Weighted cluster bounds for the two-orbital Kanamori model on the square lattice with diagonal bonds at n = 2

Spin-½ electrons move on an infinite two-dimensional lattice. Each site i also has a second orbital, labelled i′. The bond vectors, in the lattice basis, are of two types:
  α (sides): (1,0), (0,1), with t = 1, t′ = 0.5
  β (diagonals): (1,1), (1,−1), with t = 0.25, t′ = 0.12
Each site has eight bonds.

  H = Σ_bonds [−t T_ij − t′ T_i′j′] + Σ_sites [U d_i + U₂ d_i′ + U′ n_i n_i′ − J_H(2 S_i·S_i′ + (1/2) n_i n_i′ − P_ii′)],

with T_ij = Σ_σ (c†_iσ c_jσ + h.c.), n_i = n_i↑ + n_i↓, d_i = n_i↑ n_i↓, S_i the spin at i and P_ij = c†_i↑ c†_i↓ c_j↓ c_j↑ + h.c. Here U = 6, U₂ = 6, U′ = 3 and J_H = 1.5. There are n = 2 electrons per site, and e is the ground-state energy per site. How well do clusters of 2 to 4 sites bound e from below?

Bounds are rounded outwards (lower ones down, upper ones up), and levels are rounded down unless marked “about”. Unless stated otherwise, gaps and percentages come from the printed numbers.

Single bonds. Sharing each site's terms equally among its bonds writes H − μ Σ (n_i + n_i′), with μ = 3, as a sum of two-site operators h.
  α, 2 per cell: h = −T_12 − 0.5 T_1′2′ + 0.75(d_1 + d_1′ + d_2 + d_2′) + (9/32)(n_1 n_1′ + n_2 n_2′) − 0.375(S_1·S_1′ + S_2·S_2′) + 0.1875(P_11′ + P_22′) − 0.375(n_1 + n_1′ + n_2 + n_2′). With N = 0 to 8 electrons the lowest levels are 0, −1.375, −2.4178, −3.0212, −3.3204, −2.4587, −1.2928, 0.3125 and 2.25.
  β, 2 per cell: h = −0.25 T_12 − 0.12 T_1′2′ + 0.75(d_1 + d_1′ + d_2 + d_2′) + (9/32)(n_1 n_1′ + n_2 n_2′) − 0.375(S_1·S_1′ + S_2·S_2′) + 0.1875(P_11′ + P_22′) − 0.375(n_1 + n_1′ + n_2 + n_2′). The levels are 0, −0.625, −1.0380, −1.2608, −1.3613, −0.6983, 0.0870, 1.0625 and 2.25.
A cell has ⟨Σ (n_i + n_i′)⟩ = 2, so e ≥ 2 × (−3.3204) + 2 × (−1.3613) + 3 × 2 = −3.3634.

Upper bounds come from trial states. Uncorrelated sites, filled at random so as to minimize just the on-site terms, have energy 1.5. A Hartree–Fock state in a doubled cell (local spins up to 0.48 per orbital, hardly any net spin) gives e ≤ 0.8797. Separate strips holding 5/8 of the bonds, in matrix-product states of bond dimension 50, give e ≤ 0.9895. A gap is the distance from a lower bound to 0.8797, relative to the energy 1.5 − 0.8797 = 0.6203 gained over the uncorrelated sites.

Anderson's clusters. Averaging a ground state over the lattice's symmetries keeps its energy and gives equivalent terms equal means. So if a cluster operator h has the same total coefficient, for each type of term, as one cell of H − μ Σ (n_i + n_i′), then e − 2μ = ⟨h⟩, which is at least the lowest level λ of h over all sectors of particle number and Sᶻ. Each bound has its own best μ, and a cluster's means refer to a mixture of the lowest states of h with the right density. The table gives the lower bound on e when each total is shared equally, and when the shares are optimized. Sites are named by position, so 10 is the site at (1,0).
row | sites | shape | bonds | largest sector | equal weights | optimized | gap | seconds
(a) | 00 01 10 | triangle | 2α 1β | 400 | −0.5817 | −0.2872 | 188% | 0.4
(b) | 00 01 10 11 | complete graph | 4α 2β | 4900 | 0.1579 | 0.1579 | 116% | 1

Number the sites as listed, from 1. Row (a) has bonds α 12 13, β 23. In its certificate, at μ = 6.68, h is the sum over rows of the coefficient times the average of the operators.
operators | equal share | mean at equal shares (uncertified) | optimized coefficient, rounded
d_i, total 6:
  d_1 | 1/3 | 0.12 | 5.12
  d_2, d_3 | 2/3 | 0.12 | 0.88
d_i′, total 6:
  d_1′ | 1/3 | 0.08 | 4.58
  d_2′, d_3′ | 2/3 | 0.06 | 1.42
n_i n_i′, total 2.25:
  n_1 n_1′ | 1/3 | 0.88 | 2.19
  n_2 n_2′, n_3 n_3′ | 2/3 | 1.03 | 0.06
S_i·S_i′, total −3:
  S_1·S_1′ | 1/3 | 0.10 | −2.91
  S_2·S_2′, S_3·S_3′ | 2/3 | 0.16 | −0.09
P_ii′, total 1.5:
  P_11′ | 1/3 | −0.01 | 0.99
  P_22′, P_33′ | 2/3 | −0.01 | 0.51
n_i, total −6.68:
  n_1 | 1/3 | 0.93 | −5.44
  n_2, n_3 | 2/3 | 1.04 | −1.24
n_i′, total −6.68:
  n_1′ | 1/3 | 0.98 | −5.23
  n_2′, n_3′ | 2/3 | 1.01 | −1.45
The terms that leave no choice add −2(T_12 + T_13)/2 − (T_1′2′ + T_1′3′)/2 − 0.5 T_23 − 0.24 T_2′3′.
With 0, 1, 2, … electrons the lowest levels are about 0.00, −5.86, −9.95, −11.92, −13.27, −13.641, −13.647, −13.638, −13.41, −13.14, −12.76, −10.17, −5.72. The proved minimum gives e ≥ −13.6475 + 6.68 × 2 = −0.2875. A separate certificate, not shown, has less rounded coefficients, and its own minimum over all particle numbers gives −0.2872. Equal weights let ⟨n_2 n_2′⟩ exceed ⟨n_1 n_1′⟩ by 0.15, and the optimum brings both to about 0.97.

Reweighting (a) gains 0.2945, or 20% of its gap at equal weights. By the unrounded bounds of separate runs, reweighting only S_i·S_i′ gives 39% of that gain, only n_i n_i′ gives 7%, only n_i with n_i′ gives 7%, only d_i with d_i′ gives 2% and only P_ii′ gives 1%. Reweighting all but S_i·S_i′ gives 85%, all but n_i n_i′ gives 91%, all but n_i with n_i′ gives 76%, all but d_i with d_i′ gives 46% and all but P_ii′ gives 99%.

The gap 1.1669 of (a) splits among the terms of H by the difference of their uncertified means:
term | coefficient per site | mean in the bound | in the best trial state | part of the gap
T_ij on α bonds | −2 | 1.1632 | 0.4512 | 1.4240
T_i′j′ on α bonds | −1 | 0.8573 | 0.2595 | 0.5978
T_ij on β bonds | −0.5 | 0.1123 | 0.0000 | 0.0562
T_i′j′ on β bonds | −0.24 | 0.0562 | 0.0000 | 0.0135
d_i | 6 | 0.1153 | 0.0547 | −0.3636
d_i′ | 6 | 0.0847 | 0.0172 | −0.4050
n_i n_i′ | 2.25 | 0.9720 | 1.0000 | 0.0630
S_i·S_i′ | −3 | 0.1330 | 0.2133 | −0.2409
P_ii′ | 1.5 | −0.0146 | 0.0000 | 0.0219

Result: 0.1579 ≤ e ≤ 0.8797, a gap of 116%. The lower bound comes from row (b), by a separate certificate that is not shown.